How much frustration a ferromagnet on a modulated triangular lattice survives, J = (−0.5, −1, J₃, −0.25)

Spins 1/2 sit on an infinite triangular lattice with a periodic pattern of couplings. Its 2D cell has nine sites (A1 to A6, B1, B2, C), and B2(0,1) is B2 shifted by (0,1) cells. Each cell's 27 bonds form four symmetry classes:
class 1, J₁ = −0.5: A1–A4, A2–A5, A3–A6 (making dimers)
class 2, J₂ = −1: A1–B1, A1–B2(0,1), A2–B1, A2–B2, A3–B1, A3–B2(1,0), A4–B1, A4–B2(0,1), A5–B1, A5–B2, A6–B1, A6–B2(1,0) (making a connected net)
class 3, J₃ > 0: A1–A2, A1–A3(−1,1), A2–A6(−1,0), A3–A5, A4–A5(0,1), A4–A6 (making hexagons)
class 4, J₄ = −0.25: A1–C, A2–C, A3–C(1,−1), A4–C(1,0), A5–C(1,−1), A6–C(1,0) (making six-arm stars)
H = Σ J Sᵢ·Sⱼ counts each bond once, with ħ = 1. Bound J₃*, the largest J₃ at which the fully polarized state is a ground state.

Bounds are rounded outwards (lower ones down, upper ones up). Gaps come from the printed bounds.

Let p₁, p₂, p₃, p₄ average the singlet projector Π = 1/4 − S·S by class. A cell's energy exceeds the polarized state's by 1.5 p₁ + 12p₂ − 6J₃p₃ + 1.5 p₄. Three spins obey aΠ₁₂ + bΠ₂₃ ≥ Π₁₃/(1/a + 1/b) for a, b > 0, like conductances in series. The path A1–B1–A2 spans a class-3 bond. Sharing each ferromagnetic coupling among that path's symmetry copies gives 1 to each of its two class-2 bonds. So J₃* ≥ 1/(2 × 1) = 1/2.

To test a magnon, tilt the spins by small angles proportional to u = −2, 3, −3, 2, 3, −3, 0, 0, 0 on A1, A2, A3, A4, A5, A6, B1, B2, C, changing sign with each step along the second axis. A bond's Π is then proportional to (Δu)², and by class Σ(Δu)² is 16, 4 × 2² + 8 × 3² = 88, 4 × 5² + 2 × 6² = 172 and 2 × 2² + 4 × 3² = 44. So J₃* ≤ (0.5 × 16 + 88 + 0.25 × 44)/172 = 107/172 < 0.623.

This optimized state lies below the polarized one for J₃ over its entry, by interval arithmetic.
state | J₃* ≤
one magnon, with Bloch phases (120°, −120°) per cell | 0.608
A search for compact bound states of two, three or four magnons found none that beats one magnon.

Spread the coefficients of 1.5 p₁ + 12p₂ − 6J₃p₃ + 1.5 p₄ over a cluster to make an operator W, perhaps with added terms whose weights cancel over equivalent places. If W ≥ 0, then summing its symmetry copies shows that no state lies below the polarized one, so J₃* ≥ J₃. Here are two of 24 clusters tried with tuned weights, each the best trade-off of bound and simplicity in its size range:
I, a triangle with four of its nine neighbours: A1, A4, B1, A2, A6, C, C(1,0)
II, a triangle with four of its nine neighbours and two further sites: A1, A2, B1, A4, A5, A3, A6, C(1,0), C(1,−1)
The table has the best J₃ at which a search by Newton's method certified each, to 0.001, with the number of free weights in brackets.
cluster | sites | equal weights | tuned weights | added pair terms | added four-site terms | gap relative to 0.608 | seconds
I | 7 | 0.562 | 0.562 (2) | none free | 0.562 (3) | 7.6% | <0.1
II | 9 | 0.568 | 0.607 (5) | 0.607 (10) | not run | 0.16% | 0.1

At J₃ = 0.6, number the sites of II from 1 to 9 and share out these weights evenly:
Π, class 1, total 1.5: 1 over 1–4, 2–5; 0.5 over 6–7
Π, class 2, total 12: 4 over 1–3, 2–3; 4 over 3–4, 3–5; 4 over 3–6, 3–7
Π, class 3, total −3.6: −1.1 over 1–2; −2.5 over 4–7, 5–6
Π, class 4, total 1.5: 0.7 over 4–8, 5–9; 0.8 over 6–9, 7–8
Interval Cholesky factorization proves W ≥ 0.0023 outside the polarized multiplet, where it vanishes, so J₃* ≥ 0.6. The table's 0.607 comes from a separate certificate at that J₃, with the weights tuned to seven decimals.

The best lower bound is the table's entry for II with tuned weights, whose certificate isn't printed. So 0.607 ≤ J₃* ≤ 0.608. The two sides are only 0.001 apart.